Exactly solvable pieces for the spin-5/2 Heisenberg model on the J₁–J₂ kagome lattice, J = (1, 1/2)

Spins 5/2 sit on the infinite J₁–J₂ kagome lattice. Its 2D cell has three sites (A1 to A3), and A2(1,−1) is A2 shifted by (1,−1) cells. Each cell's twelve bonds form two symmetry classes:
class 1, J₁ = 1: A1–A2, A1–A2(1,−1), A1–A3, A1–A3(0,−1), A2–A3, A2–A3(−1,0) (first neighbours, making a connected net)
class 2, J₂ = 1/2: A1–A2(1,0), A1–A2(0,−1), A1–A3(−1,0), A1–A3(1,−1), A2–A3(0,−1), A2–A3(−1,1) (second neighbours, making separate nets)
H = Σ J Sᵢ·Sⱼ counts each bond once, with ħ = 1. Bound the ground-state energy per site, e.

Decimal bounds are rounded outwards (lower ones down, upper ones up). Gaps and percentages come from the printed numbers.

Let cₖ be the mean of ⟨S·S⟩ over class k. The classes have 2 and 2 bonds per site, so e = 2c₁ + c₂. An operator inequality on a small piece, averaged over its symmetry copies, constrains c₁ and c₂ in any state. Minimizing e under such constraints gives a lower bound. A piece's sites are numbered as listed, and a sum of spins shares its letter with its quantum number.

Single bonds allow −35/4 ≤ c₁, c₂ ≤ 25/4, so e ≥ −105/4, with the optimum c = (−35/4, −35/4).

Stars.
(a) On the four-arm star {A1, A2, A3, A3(0,−1), A2(1,−1)}, K = S₂+S₃+S₄+S₅ and T = S₁+K give S₁·K = (1/2)T(T+1) − (1/2)K(K+1) − 35/8, with minimum −55/2 at (K, T) = (10, 15/2) (next −25 at (9, 13/2), then −45/2 at (8, 11/2)). Its four bonds of class 1 give 4c₁ ≥ −55/2, which the last optimum's −35 violates.
(b) On the eight-arm star {A1, A2, A3, A2(1,0), A2(0,−1), A3(−1,0), A3(0,−1), A2(1,−1), A3(1,−1)}, K = S₂+…+S₉ and T = S₁+K give S₁·K = (1/2)T(T+1) − (1/2)K(K+1) − 35/8, with minimum −105/2 at (K, T) = (20, 35/2) (next −50 at (19, 33/2), then −95/2 at (18, 31/2)). Its bonds 1–2, 1–3, 1–7, 1–8 (class 1) and 1–4, 1–5, 1–6, 1–9 (class 2) give 4c₁ + 4c₂ ≥ −105/2, which the last optimum's −70 violates.
By (a) and (b), e = (1/4)(4c₁) + (1/4)(4c₁ + 4c₂) ≥ −55/8 − 105/8 = −20, now at c = (−55/8, −25/4).

Simplices.
(c) On the triangle {A1, A3, A2(1,0)}, T = S₁+S₂+S₃ gives S₁·S₂ + S₁·S₃ + S₂·S₃ = (1/2)T(T+1) − 105/8, with minimum −51/4 at T = 1/2 (next −45/4 at 3/2, then −35/4 at 5/2). Its bonds 1–2, 2–3 (class 1) and 1–3 (class 2) give 2c₁ + c₂ ≥ −51/4, which the last optimum's −20 violates.
By (c), e = (2c₁ + c₂) ≥ −51/4, now at c = (−17/4, −17/4).

Complete multipartite pieces gain nothing, as c = (−17/4, −17/4) still satisfies all 3 inequalities kept for these pieces, which aren't listed here.

Pieces with weighted inner bonds.
(d) On the square pyramid {A1, A2, A2(1,−1), A3, A3(0,−1)}, K = S₂+S₃, L = S₄+S₅, M = K+L and T = S₁+M give 12S₁·M + 5K·L = 6T(T+1) − (7/2)M(M+1) − (5/2)L(L+1) − (5/2)K(K+1) − 105/2, with minimum −255 at (K, L, M, T) = (5, 5, 5, 5/2) and (5, 5, 6, 7/2) (next −250 at (5, 5, 4, 3/2) and (5, 5, 7, 9/2)). Its bonds 1–2, 1–3, 1–4, 1–5, 2–4, 3–5 (class 1) and 2–5, 3–4 (class 2), counted with their weights, give 58c₁ + 10c₂ ≥ −255, which the last optimum's −289 violates.
(e) On the four-triangle windmill {A1, A2, A3(−1,0), A3, A2(1,0), A2(0,−1), A3(0,−1), A2(1,−1), A3(1,−1)}, K = S₂+S₃, L = S₄+S₅, M = S₆+S₇, N = S₈+S₉, P = K+L+M+N and T = S₁+P give 6S₁·P + 5S₈·S₉ + 5S₆·S₇ + 5S₄·S₅ + 5S₂·S₃ = 3T(T+1) − 3P(P+1) + (5/2)N(N+1) + (5/2)M(M+1) + (5/2)L(L+1) + (5/2)K(K+1) − 805/4, with minimum −250 at (K, L, M, N, P, T) = (2, 2, 2, 2, 8, 11/2), (2, 2, 2, 3, 9, 13/2), (2, 2, 3, 3, 10, 15/2), (2, 3, 3, 3, 11, 17/2) and (3, 3, 3, 3, 12, 19/2) (next −245), up to swapping like groups of sites. Its eight class-1 and four class-2 bonds, counted with their weights, give 44c₁ + 24c₂ ≥ −250, which the last optimum's −289 violates.
By (d) and (e), e = (1/238)(58c₁ + 10c₂) + (19/476)(44c₁ + 24c₂) ≥ −15/14 − 2375/238 = −1315/119, now at c = (−905/238, −410/119).

Trial states give upper bounds.
Point the spins in a plane, with A1 at 0°, A2 at 120°, A3 at 240° in every cell. Then c₁ = (25/4)cos 120° and c₂ = (25/4)cos 120°, so e ≤ −75/8 = −9.375.
Put A3 down and A1 and A2 up in every cell. Then 4 of 6 and 4 of 6 bonds are antiparallel, so c = (−25/12, −25/12) and e ≤ −25/4 = −6.25.
On each antiparallel bond, with i up and j down, now apply exp(−2iθ SˣᵢSʸⱼ), and write s = sin θ, u = cos θ. These gates commute, and a partner of spin S shortens a site's mean spin by u^(2S). Summing 2S over a site's partners gives m = 20 (A1, A2) and 40 (A3). With g = uᵐ⁻¹, a gated bond's ⟨S·S⟩ is multiplied by gᵢgⱼ + s(gᵢ + gⱼ), and any other's by u^(2S) for each partner that its ends don't share:
  c₁ = (25/12)u¹⁰ − (25/6)u⁵⁸ − (25/6)su¹⁹ − (25/6)su³⁹
  c₂ = (25/12)u²⁰ − (25/6)u⁵⁸ − (25/6)su¹⁹ − (25/6)su³⁹
At s = 0.04, c ≈ (−2.23658, −2.25306) and e ≤ −6.7262.

Each row keeps the pieces above it, except in the last column. Gaps run from the exact fractions above to the −75/8 of the coplanar state, relative to its magnitude.
pieces added | inequalities kept for these pieces (the strongest for each left side) | e ≥ | gap | e ≥ from these and single bonds
single bonds | 4 | −26.2500 | 180% | −26.2500
stars | 7 | −20.0000 | 113% | −20.0000
simplices | 3 | −12.7500 | 36% | −12.7500
complete multipartite pieces | 3 | −12.7500 | 36% | −12.7500
pieces with weighted inner bonds | 282 | −11.0505 | 18% | −11.0505
The last column also rests on:
  4c₁ + 4c₂ ≥ −34, from equal weights on the square pyramid {A1, A2, A2(0,−1), A3(−1,0), A3(0,−1)}
  6c₁ + 2c₂ ≥ −34, from equal weights on the square pyramid {A1, A2, A2(1,−1), A3, A3(0,−1)}
  for complete multipartite pieces, e = (1/8)(4c₁ + 4c₂) + (1/4)(6c₁ + 2c₂) ≥ −17/4 − 17/2 = −51/4
Of the inequalities kept in all rows together, 288 aren't printed above, as no bound in the table needs them.

So −11.0505 ≤ e ≤ −9.3750. The coplanar state, with c = (−25/8, −25/8), leaves slack 85/2 in (d) and 75/2 in (e). Multiplied by 1/238 and 19/476, that is 11% and 89% of the gap of 1595/952. With e ≤ −75/8, single bonds and the lettered inequalities force −4.244 ≤ c₁ ≤ −0.312; c₂ ≤ −0.888.

Varying J₂ alone also uses:
  34c₁ ≥ −265/2, from weights 6 (1–2, 1–3, 1–4, 1–5) and 5 (2–3, 4–5) on the bow tie {A1, A2, A3, A3(0,−1), A2(1,−1)}
  34c₂ ≥ −265/2, from weights 6 (1–2, 1–3, 1–4, 1–5) and 5 (2–3, 4–5) on the bow tie {A1, A2(1,0), A3(1,−1), A2(0,−1), A3(−1,0)}
  24c₁ + 44c₂ ≥ −250, from weights 6 (1–2, 1–3, 1–4, 1–5, 1–6, 1–7, 1–8, 1–9) and 5 (2–3, 4–5, 6–7, 8–9) on the four-triangle windmill {A1, A2, A3(0,−1), A3, A2(1,−1), A2(1,0), A3(1,−1), A2(0,−1), A3(−1,0)}
The bound is then a broken line:
J₂ | optimal c | e ≥
0 to 5/29 | (−265/68, −197/68) | −265/34 − (197/34)J₂
5/29 to 6/11 | (−905/238, −410/119) | −905/119 − (820/119)J₂
6/11 to 11/6 | (−125/34, −125/34) | −125/17 − (125/17)J₂
11/6 to 2 | (−445/136, −265/68) | −445/68 − (265/34)J₂